Energy bounds for the spin-½ Heisenberg chain with correlated random bonds

An infinite chain has spins Sₙ of length ½ (ħ = 1). A bond of type A adds −Sₙ·Sₙ₊₁ to H, and one of type B adds Sₙ·Sₙ₊₁. The letters form a Markov chain: A follows A with probability 1/2, and follows B with probability 3/4. Bound the ground-state energy per site, e.

Bounds are rounded outwards (lower ones down, upper ones up). Gaps and percentages come from the printed numbers.

A and B have frequencies 3/5 and 2/5. Share each term equally among the windows of three spins that hold it. H is the sum of the windows' operators, so e is at least the mean of their lowest levels.

bonds | frequency | operator | lowest level
AA | 3/10 | −0.5 S₁·S₂ − 0.5 S₂·S₃ | −0.25
AB | 3/10 | −0.5 S₁·S₂ + 0.5 S₂·S₃ | −√3/4 ≈ −0.43301
BA | 3/10 | 0.5 S₁·S₂ − 0.5 S₂·S₃ | −√3/4 ≈ −0.43301
BB | 1/10 | 0.5 S₁·S₂ + 0.5 S₂·S₃ | −0.5

So e ≥ −0.3849.

On four spins equal shares give −0.3807. Shares may depend on the word, if they still add up along the chain. These optimized and rounded ones do better:

bonds | frequency | operator | lowest level
AAA | 3/20 | −0.15 S₁·S₂ − 0.7 S₂·S₃ − 0.15 S₃·S₄ | −0.25
AAB | 3/20 | −0.15 S₁·S₂ − 0.45 S₂·S₃ + 0.15 S₃·S₄ | −0.2290
ABA | 9/40 | −0.4 S₁·S₂ + 0.7 S₂·S₃ − 0.4 S₃·S₄ | −0.625
ABB | 3/40 | −0.4 S₁·S₂ + 0.5 S₂·S₃ + 0.35 S₃·S₄ | −0.5030
BAA | 3/20 | 0.15 S₁·S₂ − 0.45 S₂·S₃ − 0.15 S₃·S₄ | −0.2290
BAB | 3/20 | 0.15 S₁·S₂ − 0.2 S₂·S₃ + 0.15 S₃·S₄ | −(1 + 2√19)/40 ≈ −0.2429
BBA | 3/40 | 0.35 S₁·S₂ + 0.5 S₂·S₃ − 0.4 S₃·S₄ | −0.5030
BBB | 1/40 | 0.35 S₁·S₂ + 0.3 S₂·S₃ + 0.35 S₃·S₄ | −(5 + √37)/20 ≈ −0.5541

So e ≥ −0.3726.

From above, cut the chain into blocks in symmetrized ground states, so that cut bonds average to zero. For example, open blocks have ground energies −0.250 for A, −0.750 for B, −0.750 for AAA, −1.105 for AAB, −1.073 for ABA, −1.202 for ABB, −1.573 for BAB and −1.616 for BBB. Cuts chosen from left to right, each after seeing the bonds of the longest allowed block and the next bond, give e ≤ −0.26999 for blocks of up to 2 spins, −0.310 for 4, −0.325 for 6, −0.332 for 8 and −0.336 for 10.

In the optimized lower bounds below, each window may pass to the next any operator on their common spins, which can beat the shares printed above. A gap is the distance to −0.336, as a fraction of |e| ≈ 0.336.

spins | words | equal shares | gap | optimized | gap | time
3 | 4 | −0.3849 | 15% | −0.3849 | 15% | 0.09 s
4 | 8 | −0.3807 | 13% | −0.369 | 9.8% | 0.3 s
5 | 16 | −0.371 | 10% | −0.361 | 7.4% | 1 s
6 | 32 | −0.368 | 9.5% | −0.357 | 6.3% | 5 s
7 | 64 | −0.365 | 8.6% | −0.354 | 5.4% | 28 s

Hence −0.354 ≤ e ≤ −0.336. The lower bound comes from the optimized windows of seven spins in this table, by a separate certificate that is not printed. As an uncertified estimate, a matrix-product state on a typical sample of 1500 bonds has −0.350 per site, which suggests that roughly 78% of this gap is the upper bound's.